A Delsarte–Yudin test of 9 mutually unbiased bases in dimension 17 as a ground state of 1/r² on ℂP¹⁶

N = 153 pure states of a system with 17 levels act as classical particles. Unit vectors x and y have the distance r = √(1 − |⟨x,y⟩|²). The energy E sums 1/r² over all 11628 pairs, and E₀ is its minimum. The candidate is 9 of the 18 mutually unbiased bases that are known to exist here.

Bounds are rounded outwards (lower ones down, upper ones up). Unlike other decimals, differences from a bound (also as percentages) use its printed value.

A vector is orthogonal to the 16 others of its basis, and has squared overlap 1/17 with the 136 in other bases.

With t = |⟨x,y⟩|², a pair has f(t) = 1/(1 − t). The zonal polynomials of ℂP¹⁶ are P₁ = (17t − 1)/16, P₂ = (171t² − 36t + 1)/136, P₃ = (1330t³ − 570t² + 57t − 1)/816, … Decimals are calculated from unrounded values, and then rounded.
t | partners n | f | P₁ | P₂ | P₃
0 | 16 | 1 | −1/16 | 1/136 | −1/816
1/17 | 136 | 17/16 | 0 | −19/4913 | 200/250563
So E/N = ½ Σ n f = 321/4. The candidate's structure factors S_k = 1 + Σ n P_k are S₁ = 0, S₂ = 171/289, S₃ = 5350/4913, so it's a 1-design. Any configuration's S_k are sums of squares, and for h = Σ c_k P_k,
2E/N = 153c₀ − h(1) + Σ n (f − h) + Σ_(k≥1) c_k S_k.
A bound needs h ≤ f and c₁, c₂, … ≥ 0.

Interpolating f at its own 0, 1/17, 1/17 gives Newton coefficients 1, 17/16, 289/256, and h = 307/288 + (353/304) P₁ + (4913/5472) P₂. It proves E₀/N ≥ 79.9843, and misses the candidate by (c₂S₂)/2 ≈ 0.266.

With S₁ = 0 the 152 partners have the mean t = 1/19, so Jensen's inequality suggests a tangent there. At t = 1/19, f = 19/18 and f′ = 361/324, so the tangent is h = 1463/1377 + (1444/1377) P₁. The slack f − h = (361/324)(t − 1/19)²/(1 − t) is nonnegative on [0, 1). Hence E₀/N ≥ (153c₀ − h(1))/2 = (153 × 1463/1377 − 19/9)/2, and
80.2222 ≤ E₀/N ≤ 80.2500.

These bounds differ by 0.0278, which is 3.4% of the 0.817 saved over random positions. Of the slack, 88.9% comes from t = 0 and 11.1% from t = 1/17.